SU(2) electrons at fillings 1/5, 2/3 and 4/3 of bilayer graphene's N = 2 Landau level, with softened Coulomb repulsion

Electrons with two degenerate flavours on the infinite plane are confined to bilayer graphene's N = 2 Landau level, with ν particles per flux quantum. Lengths are in magnetic lengths ℓ, and energies in e²/ℓ. The Coulomb law is softened over a length 0.6. The pair potential is v(r) = 1/√(r² + 0.36), with transform v̂(k) = 2π exp(−0.6k)/k. The level's form factor is F = 1 − (1/2)x + (1/16)x², with x = k². We bound ε, the least interaction energy per particle less the uniform mean field, over all flavour states, in this projected model.

Bounds are rounded outwards: lower ones and their terms down, and upper ones (the trial states' energies) up. Gaps and percentages come from the printed numbers.

The guiding centres Rⱼ have a structure factor s = ⟨|Σⱼ exp(ik·Rⱼ)|²⟩/N ≥ 0, averaged over angles and without the mean density's peak. Write x = k² and [f] = ∫s f exp(−x/2) dx. A particle has on average aₘ = 2ν − 2(−1)ᵐ + [Lₘ] ≥ 0 partners of relative angular momentum m, with Laguerre's Lₘ(x). Swapping a pair's flavours gives −(−1)ᵐ, so the SU(2) generators' structure factor, also nonnegative, has moments [Lₘ]′ = 3 − (3/2)aₘ for even m and −3 + (1/2)aₘ for odd m. Pairs of holes can't be negative in number either, so aₘ ≥ 12 − 12/ν for odd m and 4 − 4/ν for even m. With U = (1 − (1/2)x + (1/16)x²)² v̂/(4π), ε = ε₀ + [U]/2, where ε₀ = −½∫U exp(−x/2) dx = −0.27572, rounded down. Since s ≥ 0, any W ≤ U has [W] ≤ [U], and any Y ≥ 0 has [Y] ≥ 0. A certificate is a W whose moment the constraints bound from below. Interval arithmetic proves each inequality for all x > 0.

ν = 1/5.
W = 0.10385L₀ + 0.0626L₁ + 0.0347L₂ + 0.0154L₃ + 0.0075L₄ + 0.0025L₅ = 0.22655 − 0.2207x + 0.1509x²/2 − 0.0704x³/6 + 0.02x⁴/24 − 0.0025x⁵/120 ≤ U
Y = 0.0001L₀ ≥ 0

x | 0.5 | 1 | 1.5 | 2.5 | 4 | 5.7 | 9.5 | 13.8
U | 0.2712 | 0.0868 | 0.0299 | 0.0024 | 0 | 0.0016 | 0.0912 | 0.5220
W | 0.1336 | 0.0704 | 0.0297 | −0.0065 | −0.0080 | 0.0013 | 0.0549 | 0.5095
Y | 0.0001 | 0.0001 | 0.0001 | 0.0001 | 0.0001 | 0.0001 | 0.0001 | 0.0001

So [W] − [Y]′ = 0.1308 − 0.4531ν + 0.104a₀ + 0.0626a₁ + 0.0347a₂ + 0.0154a₃ + 0.0075a₄ + 0.0025a₅, and ε ≥ −0.27572 + 0.02009 = −0.25563.

ν = 2/3. No short certificate was found that gains much.

ν = 4/3. No short certificate was found that gains much.

Upper bounds come from Hartree–Fock states with full flavours and one partly filled. Uniform occupation f of a flavour gives its particles fε₀. Two crystals that converged poorly are left out.

State | ν = 1/5 | ν = 2/3 | ν = 4/3
uniform occupation | −0.0551 | −0.1838 | −0.2297
stripes | −0.2053 (period 5.5) | −0.2522 (period 4.9) | −0.2639 (period 4.9)
triangular Wigner crystal | −0.2369 | −0.2611 (of holes) | −0.2684
triangular crystal of 2-particle bubbles | −0.1877 | −0.2546 (of holes) | −0.2651
triangular crystal of 3-particle bubbles | −0.1275 | −0.2410 (of holes) | −0.2584

Optimized lower bounds follow, first from the pair constraints up to a given m, and last with one group of them left out.

Constraints | ν = 1/5 | ν = 2/3 | ν = 4/3 | Time
s ≥ 0 alone | −0.2758 | −0.2758 | −0.2758 | –
m ≤ 1 | −0.2738 | −0.2758 | −0.2758 | 0.04 s
m ≤ 3 | −0.2619 | −0.2758 | −0.2758 | 0.06 s
m ≤ 5 | −0.2553 | −0.2758 | −0.2758 | 0.07 s
m ≤ 7 | −0.2539 | −0.2757 | −0.2757 | 0.1 s
m ≤ 11 | −0.2538 | −0.2757 | −0.2757 | 0.1 s
m ≤ 15 | −0.2537 | −0.2757 | −0.2757 | 0.2 s
m ≤ 19 | −0.2536 | −0.2757 | −0.2757 | 0.3 s
m ≤ 19 without aₘ ≥ 0 | −0.2758 | −0.2758 | −0.2757 | –
m ≤ 19 without the flavour channel | −0.2536 | −0.2757 | −0.2757 | –
m ≤ 19 without hole pairs | – | – | −0.2758 | –

With gaps relative to the best trial energy:
At ν = 1/5, −0.2536 ≤ ε ≤ −0.2369 (7.0%); at maximal polarization, the pair constraints of the one partly filled flavour give ε ≥ −0.2534.
At ν = 2/3, −0.2757 ≤ ε ≤ −0.2611 (5.6%); at maximal polarization, the pair constraints of the one partly filled flavour give ε ≥ −0.2731.
At ν = 4/3, −0.2757 ≤ ε ≤ −0.2684 (2.7%); at maximal polarization, the pair constraints of the one partly filled flavour give ε ≥ −0.2745.